Young-diagram inequalities for an SU(3) strip with three sites and nine squares per cell

For each n ∈ ℤ, the sites aₙ, bₙ and cₙ have three states (colours), P swaps two sites, and

H = Σₙ [P(aₙ, bₙ) + P(aₙ, cₙ) + P(bₙ, bₙ₊₁) + P(bₙ, cₙ₊₁) + P(cₙ, bₙ₊₁) + P(cₙ, cₙ₊₁)].

Bound the ground-state energy per cell, e, in exact rationals.

Bounds and percentage ranges are rounded outwards (lower ends down, upper ends up), but values after ≈ are rounded to the nearest. The gap and percentages come from the printed bounds.

Averaged over n, let x = ⟨P(aₙ, bₙ) + P(aₙ, cₙ)⟩/2, y = ⟨P(bₙ, bₙ₊₁) + P(cₙ, cₙ₊₁)⟩/2 and z = ⟨P(bₙ, cₙ₊₁) + P(cₙ, bₙ₊₁)⟩/2, so that e = 2x + 2y + 2z. A block here is two groups of sites, with one coupling inside each and one between them. The sum P(A) of all swaps in a group equals Σ(column − row) over the boxes of its Young diagram, which has at most three rows and is written by row lengths. The swaps across are P(A; B) = P(A ∪ B) − P(A) − P(B), and α⊗β → γ gives the diagrams of A, B and A ∪ B. A block's lowest level, averaged over its images under the lattice's symmetries, is a linear inequality on the means, and a linear program combines these.

Single bonds give x ≥ −1, y ≥ −1 and z ≥ −1, so e ≥ −2 − 2 − 2 = −6. Such blocks of three gain nothing in x, y and z alone.

Blocks of four sites:
- P(c₁, a₂; b₂, c₂) is least for [11]⊗[2] → [211], at −2 + 1 − 1 = −2, tied with [2]⊗[11] → [211] and [2]⊗[2] → [22], so 2x + y + z ≥ −2 (the last optimum had −4).
- P(b₁, c₁; b₂, c₂) is least for [11]⊗[2] → [211], at −2 + 1 − 1 = −2, tied with [2]⊗[11] → [211] and [2]⊗[2] → [22], so y + z ≥ −1 (was −2).
Then e = (2x + y + z) + (y + z) ≥ −2 − 1 = −3. An optimal point is x = −1/2, y = −1/4, z = −3/4. Such blocks of five gain nothing in x, y and z alone.

Blocks of six sites:
- P(b₁, c₁, a₂, b₃, c₃; b₂) is least for [32]⊗[1] → [321], at 0 − 2 = −2, tied with [41]⊗[1] → [411], so x + 2y + 2z ≥ −2 (was −5/2).
Then e = (2/3)(2x + y + z) + (2/3)(x + 2y + 2z) ≥ −4/3 − 4/3 = −8/3 ≈ −2.6667. An optimal point is x = −2/3, y = −2/3, z = 0.

Bring in the uncoupled p = ⟨P(bₙ, cₙ)⟩, q = ⟨P(aₙ, bₙ₊₁) + P(aₙ, cₙ₊₁) + P(bₙ, aₙ₊₁) + P(cₙ, aₙ₊₁)⟩/4 and r = ⟨P(aₙ, aₙ₊₁)⟩, which must cancel in the end:
- P(b₁, c₁, b₃; a₂, b₂, c₂) + 2P(a₂, b₂, c₂) is least for [111]⊗[111] → [222], at (−3 + 3 + 3) + 2×(−3) = −3, tied with four others, so 4x + 3y + 3z + 2p + 3q ≥ −3.
- P(a₁, b₂, c₂; b₁, c₁, a₂) is least for [21]⊗[21] → [222], at −3 − 0 − 0 = −3, tied with [21]⊗[3] → [321], [3]⊗[21] → [321] and [3]⊗[3] → [33], so 4x + 2y + 2z + r ≥ −3.
- 2P(b₁, c₁; a₁) − P(b₁, c₁) is least for [11]⊗[1] → [111], at 2(−3 + 1) − (−1) = −3, tied with [2]⊗[1] → [21], so 4x − p ≥ −3.
- −2P(a₁, b₁; a₂) + P(a₁, b₁) is least for [11]⊗[1] → [21], at −2(0 + 1) + (−1) = −3, tied with [2]⊗[1] → [3], so x − 2q − 2r ≥ −3.
Then e = (11/14)(x + 2y + 2z) + (1/21)(4x + 3y + 3z + 2p + 3q) + (1/7)(4x + 2y + 2z + r) + (2/21)(4x − p) + (1/14)(x − 2q − 2r) ≥ −11/7 − 1/7 − 3/7 − 2/7 − 3/14 = −37/14 ≈ −2.6429. An optimal point is x = −9/14, y = −19/28, z = 0, p = 3/7, q = 1/4, r = 13/14.

All two-group blocks of up to six among nine consecutive sites (ordered a₁, b₁, c₁, a₂, …), with 12 unknowns, stay at −37/14. The uncoupled p, q and r were picked with hindsight, by trying subsets of the means in this program's certificate.

From above, take products of antisymmetrized blocks. A swap is −1 inside one, and between blocks its mean is the chance of equal colours. Periods of 1, 2, 3 and 4 cells were searched.
- Single sites, repeated every two cells: give colour 1 to a₁, a₂, colour 2 to b₁, c₁ and colour 3 to b₂, c₂. Then x = 0, y = 0 and z = 0, so e ≤ 0.
- Pairs, repeated every three cells: antisymmetrize b₃b₄ in colours {1, 2} and c₃c₄ in colours {1, 2}; give colour 1 to a₂ and colour 3 to a₁, b₂, c₂, a₃. Then x = 0, y = (4×0 − 2×1)/6 = −1/3 and z = (4×0 + 2×1/2)/6 = 1/6, so e ≤ −1/3 ≈ −0.3333.
- Up to three sites, repeated every cell: antisymmetrize a₁b₁c₁ in a singlet. Then x = −1, y = 1/3 and z = 1/3, so e ≤ −2/3 ≈ −0.6667.

Numerically, weighted clusters of 9 sites certify e ≥ −2.313 (0.6 s for the best cluster tried), and a matrix-product state of bond dimension 32 certifies e ≤ −1.907 (6 s). The gap between the rational bounds −37/14 and −2/3 is 1.98, about 51% of the best upper bound's depth below the infinite-temperature energy of 2. By the numerical bounds, the rational lower bound's own error is 16 to 38% of that gap.

The matrix-product state has x = −0.469, y = −0.242, z = −0.243, p = 0.999, q = 0.026 and r = 0.472 (uncertified).

With coupling J on the z bonds, e = 2x + 2y + 2Jz. Keep to coupled pairs. Other blocks then matter too:
- P(b₁, a₂, b₃; b₂) is least for [21]⊗[1] → [211], at −2 − 0 = −2, so x + 2y ≥ −2.
- P(b₁, a₂, b₃; c₂) is least for [21]⊗[1] → [211], at −2 − 0 = −2, so x + 2z ≥ −2.

J | optimal x, y, z | e ≥
0 to 1/3 | −1, −1/2, 1/2 | −3 + J
1/3 to 1 | −2/3, −2/3, 0 | −8/3
1 to 2 | −2/3, 0, −2/3 | −4/3 − (4/3)J
2 to 4 | 0, 0, −1 | −2J